A correlation in the lattice gas on the king's-move lattice with two types of bond

The infinite king's-move lattice has a site at each integer (x,y). Sites that differ by (1,0), (0,1) or (1,−1) share a bond of type 1, and those that differ by (1,1) share a bond of type 2. Each site holds n = 0 or 1 particles. The Boltzmann weight has a factor (5/3)^(nᵢnⱼ) for each bond of type 1 and (3/5)^(nᵢnⱼ) for each bond of type 2. Bound ⟨nᵢnⱼ⟩ on sites (0,0) and (0,1), averaged over the lattice's symmetries, in any periodic Gibbs state.

Bounds are rounded outwards (lower ones down, upper ones up), and the gaps between them come from the printed numbers.

Averaging over lattice symmetries keeps a state Gibbs. In a Gibbs state any finite set of free sites has Boltzmann probabilities given its boundary (the Dobrushin–Lanford–Ruelle equations), but the boundary's distribution is unknown. So any quantity's average lies between its least and greatest conditional mean, and terms that average to zero by symmetry may be added to it first. The tables give these conditional means, with one boundary state for each distinct row of means, and in each ⟨X⟩ is the wanted average.

Let site 0 = (0,0) be free, with the boundary 1 = (1,0), 2 = (−1,0), 3 = (0,1), 4 = (0,−1), 5 = (1,−1), 6 = (−1,1), 7 = (1,1), 8 = (−1,−1). Take X = (n₀n₁ + n₀n₂ + n₀n₃ + n₀n₄)/4, Y = n₀ and V = (n₁ + n₂ + n₃ + n₄)/4. By symmetry ⟨Y⟩ = ⟨V⟩.
boundary | odds 0:1 | X | Y | V | X + (4/3)(Y − V) | X + (6/5)(Y − V)
00000000 | 1:1 | 0 | 1/2 | 0 | 0.667 | 0.600
00000001 | 5:3 | 0 | 3/8 | 0 | 0.500 | 0.450
00000011 | 25:9 | 0 | 9/34 | 0 | 0.353 | 0.318
00000100 | 3:5 | 0 | 5/8 | 0 | 0.833 | 0.750
00001100 | 9:25 | 0 | 25/34 | 0 | 0.980 | 0.882
00010000 | 3:5 | 5/32 | 5/8 | 1/4 | 0.656 | 0.606
00010001 | 1:1 | 1/8 | 1/2 | 1/4 | 0.458 | 0.425
00010011 | 5:3 | 3/32 | 3/8 | 1/4 | 0.260 | 0.244
00010100 | 9:25 | 25/136 | 25/34 | 1/4 | 0.831 | 0.766
00011100 | 27:125 | 125/608 | 125/152 | 1/4 | 0.969 | 0.892
00110000 | 9:25 | 25/68 | 25/34 | 1/2 | 0.681 | 0.650
00110001 | 3:5 | 5/16 | 5/8 | 1/2 | 0.479 | 0.463
00110011 | 1:1 | 1/4 | 1/2 | 1/2 | 1/4 | 0.250
00110100 | 27:125 | 125/304 | 125/152 | 1/2 | 0.841 | 0.798
00111100 | 81:625 | 0.4426 | 625/706 | 1/2 | 0.956 | 0.905
01110000 | 27:125 | 375/608 | 125/152 | 3/4 | 0.713 | 0.704
01110001 | 9:25 | 75/136 | 25/34 | 3/4 | 0.532 | 0.534
01110011 | 3:5 | 15/32 | 5/8 | 3/4 | 0.302 | 0.319
01110100 | 81:625 | 0.664 | 625/706 | 3/4 | 0.844 | 0.826
01111100 | 243:3125 | 0.69589 | 0.92785 | 3/4 | 0.933 | 0.90931
11110000 | 81:625 | 625/706 | 625/706 | 1 | 0.732 | 0.748
11110001 | 27:125 | 125/152 | 125/152 | 1 | 0.586 | 0.609
11110011 | 9:25 | 25/34 | 25/34 | 1 | 0.382 | 0.418
11110100 | 243:3125 | 0.9279 | 0.9279 | 1 | 0.832 | 0.841
11111100 | 729:15625 | 0.9554 | 0.9554 | 1 | 0.896 | 0.902
X + (4/3)(Y − V) is least at 00110011, so ⟨X⟩ ≥ 1/4. X + (6/5)(Y − V) is greatest at 01111100, so ⟨X⟩ ≤ 0.9094.

Using every such identity gives a linear program for the boundary states' probabilities. Each row below adds one set of free sites, which replaces any that it contains. Gaps are relative to |⟨nᵢnⱼ⟩|, which is 0.704 at the last row's midpoint.
region added | unknowns | ⟨nᵢnⱼ⟩ ≥ | ⟨nᵢnⱼ⟩ ≤ | gap | time
each single site | 84 | 0.683 | 0.719 | 5.1% | 0.02 s
(0,0), (0,1) | 528 | 0.690 | 0.710 | 2.8% | 0.2 s
(1,−1), (0,0) | 1,632 | 0.698 | 0.709 | 1.6% | 6 s

In row 2, the range is [0.202, 0.858] from one region and its own symmetries alone, [0.648, 0.724] with identities between single sites and [0.689, 0.712] with those between pairs. With the weight (5/3)^(nᵢnⱼ) changed to w^(nᵢnⱼ), row 2 gives [0.264, 0.273] at w = 6/5, [0.363, 0.381] at w = 4/3, [0.974, 0.976] at w = 5/2 and [0.998, 0.999] at w = 4.